Delsarte–Yudin bounds for 152 particles on the sphere S¹⁸ with the Gaussian core exp(−2r²)

N = 152 classical particles lie on the unit sphere in ℝ¹⁹, and r is the chord between two. The energy E sums exp(−2r²) over all 11476 pairs, and E₀ is its minimum.

Bounds are rounded outwards (lower ones down, upper ones up). Gaps come from the printed bounds.

With t = x·y = 1 − r²/2, a pair has f(t) = exp(4t − 4). The zonal polynomials of S¹⁸ are P₁ = t, P₂ = (19t² − 1)/18, P₃ = (7t³ − t)/6, P₄ = (161t⁴ − 42t² + 1)/120, … By the addition theorem, each structure factor S_k = 1 + (1/76) Σ_pairs P_k(t) is a sum of squares. For h = Σ c_k P_k,
E = 11552 c₀ − 76 h(1) + Σ_pairs (f − h) + 76 Σ_(k≥1) c_k S_k,
so E₀ ≥ 11552 c₀ − 76 h(1) if h ≤ f and c₁, c₂, … ≥ 0.

Where should h touch f? The uniform moments are ⟨t^j⟩ = 0, 1/19, 0, 1/133, … If S₁ to S_m vanished, a particle's 151 partners would have Σ t^j = 152⟨t^j⟩ − 1 = −1, 7, −1, 1/7, … up to j = m. Rule m, the Gauss or Radau quadrature for these sums, puts w partners at each root t of a polynomial. As f's derivatives are nonnegative, its Hermite interpolant there is an h ≤ f. Each has c_k ≥ 0, and proves E₀ ≥ 76 Σ w f. The last column is the rule's own 1 + Σ w P_(m+1)(t), which no real configuration can make negative. All entries are calculated from the unrounded t and w.
m | polynomial | t (w) | f(t) | lower bound | S_(m+1)
1 | 151t + 1 | −0.007 (151) | 0.01784 | 204.6 | −7.4
2 | (t + 1)(25t − 1) | −1 (6.77), 1/25 (144.23) | 0.0003355, 0.02149 | 235.7 | −6.7
3 | 22t² + 3t − 1 | −0.292 (54.74), 0.156 (96.26) | 0.005696, 0.03414 | 273.44 | 0.42
At m = 4 the rule needs w = −0.50 at t = −1. Rule 3 has S₅ = 1.4, S₆ = 1.2, S₇ = 0.85, S₈ = 0.94, S₉ = 1.0, and nothing negative up to k = 16, so by duality those degrees add nothing.

For an explicit h of degree 3, round the nodes to −0.3, −0.3, 0.15, 0.15 (doubled where h is tangent). Calculated unrounded and shown to 6 decimals, f's divided differences are
order 0: 0.005517, 0.005517, 0.033373, 0.033373
order 1: 0.022066, 0.061904, 0.133493
order 2: 0.088528, 0.159087
order 3: 0.156799
h = 0.005517 + 0.022066(t + 0.3) + 0.088528(t + 0.3)² + 0.156799(t + 0.3)²(t − 0.15)
= 0.017987 + 0.075183t + 0.159087t² + 0.156799t³
= 0.02636 + 0.097583 P₁ + 0.150714 P₂ + 0.134399 P₃.
Here f − h = (t + 0.3)²(t − 0.15)² f⁽⁴⁾(ξ)/24 ≥ 0, h(1) = 0.409056 and E₀ ≥ 273.4.

The best of 110 numerical descents has, numerically, 152 inequivalent sites, with t from −0.53 to 0.305. Its verified energy gives 273.44 ≤ E₀ ≤ 275.53. Random positions average 317.67, so the correlation energy (the amount that the upper bound saves) is 42.14. Relative to the correlation energy, the gap is 168% at degree 1, 95% at 2 and 5.0% at 3.

Of the remaining gap of 2.09, Σ (f − h) supplies 95.3% (all shares are uncertified, and from unrounded values). Here the trial's pairs are assigned to the relaxed optimum's nearest shell in t:
r | partners, relaxed | partners, trial | share of gap
1.299 | 96.3 | 97 | 56.8%
1.607 | 54.7 | 54 | 38.5%
The S_k supply 4.7%. Forbidding P_k at degree 3 adds the last column to the relative gap. A 0 means zero within the solvers' tolerance.
k | c_k | relaxed S_k | trial S_k | share of gap | loss
1 | 0.0980 | 0 | 8.4×10⁻⁸ | under 0.1% | 547%
2 | 0.152 | 0 | 0.00049 | 0.3% | 163%
3 | 0.138 | 0 | 0.0087 | 4.4% | 89%

No slack term can exceed the gap, so a ground state has S₁ ≤ 2.09/(76c₁) ≤ 0.29, or |Σx| ≤ 6.7.